A two-electron CdTe quantum dot in a magnetic field

Two electrons move in a continuous plane with ħω₀ = 0.5 meV of parabolic confinement and a perpendicular field of 0.7 T. CdTe is modelled by one band with m* = 0.096, dielectric constant 10.2 and |g*| = 1.6, taking 1 hartree = 27211.4 meV and μ_B = 0.057884 meV/T as exact. Is the ground state a singlet or a triplet?

Bounds on ε, on energies and on the fields at which levels change order are rounded outwards (lower ones down, upper ones up). Percentages come from the printed bounds.

In meV, ½ħω_c = 0.057884 × 0.7/0.096 = 0.42207, ħω = √(0.5² + 0.42207²) = 0.65433, and the effective hartree is 27211.4 × 0.096/10.2² = 25.109. So the relative motion is p² + r²/4 + λ/r with λ = √(25.109/0.65433) = 6.1946. If λ/r raises its lowest level of angular momentum m by ε, the energy is 0.65433(2 + m + ε) − 0.42207m, less 1.6 × 0.057884 × 0.7 = 0.06483 for the triplets of odd m. Only m ≥ 0 can win.

In the free state, Bazley gives ε ≥ min(λ/⟨r⟩, 2), and first order ε ≤ λ⟨r⟩/(2m + 1). The tangent 1/r ≥ 3/2a − r²/2a³ leaves an oscillator.
m | ⟨r⟩ | Bazley | a | tangent | first order
0 | √(π/2) | 2.000 | 2.4 | 3.8716 + 1(√0.1038 − 1), so 3.193 | 7.764
1 | (3/2)√(π/2) | 2.000 | 2.6 | 3.5738 + 2(√0.2951 − 1), so 2.660 | 3.882
2 | (15/8)√(π/2) | 2.000 | 2.9 | 3.2041 + 3(√0.4920 − 1), so 2.308 | 2.912
3 | (35/16)√(π/2) | 2.000 | 3.2 | 2.9037 + 4(√0.6219 − 1), so 2.058 | 2.427
4 | (315/128)√(π/2) | 2.000 | 3.5 | 2.6548 + 5(√0.7110 − 1), so 1.870 | 2.123

Now let f be that state times n powers of r. Rayleigh–Ritz gives upper bounds, and the inner projection λ/r ≥ λ|g⟩⟨g|r|g⟩⁻¹⟨g|, on the functions g = (free Hamiltonian − energy)f, gives lower ones.
m | at λ = 0 | simple bounds | n = 8
0 | 1.309 | [3.397, 6.389] | [3.84032, 3.84033]
1 | 1.476 | [3.216, 4.017] | [3.48537, 3.48538]
2 | 1.773 | [3.283, 3.679] | [3.45675, 3.45676]
3 | 1.941 | [3.287, 3.529] | [3.40854, 3.40855]
4 | 2.238 | [3.546, 3.627] | [3.55241, 3.55242]
The tangent at a = 3.7 puts m = 5 above 3.534 even with the Zeeman term, and rises by about 0.15 for each further m. So the ground state is the m = 3 triplet, with the m = 2 singlet 0.04820 to 0.04822 meV higher. Of the listed m, the simple bounds would leave m = 0, 1, 2 and 3 open.

The first five m have these energies at other fields, where a higher m may lie lower.
B (T) | ħω | λ | m = 0 | m = 1 | m = 2 | m = 3 | m = 4
0 | √(0.25 + 0²) = 0.5000 | 7.086 | [3.123, 3.124] | [3.215, 3.216] | [3.450, 3.451] | [3.770, 3.771] | [4.140, 4.141]
0.175 | √(0.25 + 0.1055²) = 0.5110 | 7.010 | [3.176, 3.177] | [3.148, 3.149] | [3.301, 3.302] | [3.507, 3.508] | [3.798, 3.799]
0.35 | √(0.25 + 0.2110²) = 0.5427 | 6.802 | [3.325, 3.326] | [3.185, 3.186] | [3.266, 3.267] | [3.375, 3.376] | [3.603, 3.604]
1.05 | √(0.25 + 0.6331²) = 0.8067 | 5.579 | [4.515, 4.516] | [3.960, 3.961] | [3.849, 3.850] | [3.678, 3.679] | [3.775, 3.776]
1.4 | √(0.25 + 0.8441²) = 0.9811 | 5.059 | [5.258, 5.259] | [4.511, 4.512] | [4.338, 4.339] | [4.064, 4.065] | [4.135, 4.136]
2.1 | √(0.25 + 1.266²) = 1.361 | 4.295 | [6.798, 6.799] | [5.691, 5.692] | [5.424, 5.425] | [4.978, 4.979] | [5.030, 5.031]

These selected pairs of levels provably change order:
m | n | between (T) | width/upper end | time
0 and 1 | 2 | not resolved | – | –
0 and 1 | 3 | 0.09 and 0.28 | 68% | 0.45 s
0 and 1 | 4 | 0.1337 and 0.1355 | 1.3% | 0.24 s
0 and 1 | 6 | 0.13438 and 0.13439 | 0.0074% | 0.18 s
1 and 3 | 8 | 0.58860 and 0.58861 | 0.0017% | 0.23 s
1 and 2 | 8 | 0.59787 and 0.59788 | 0.0017% | 0.24 s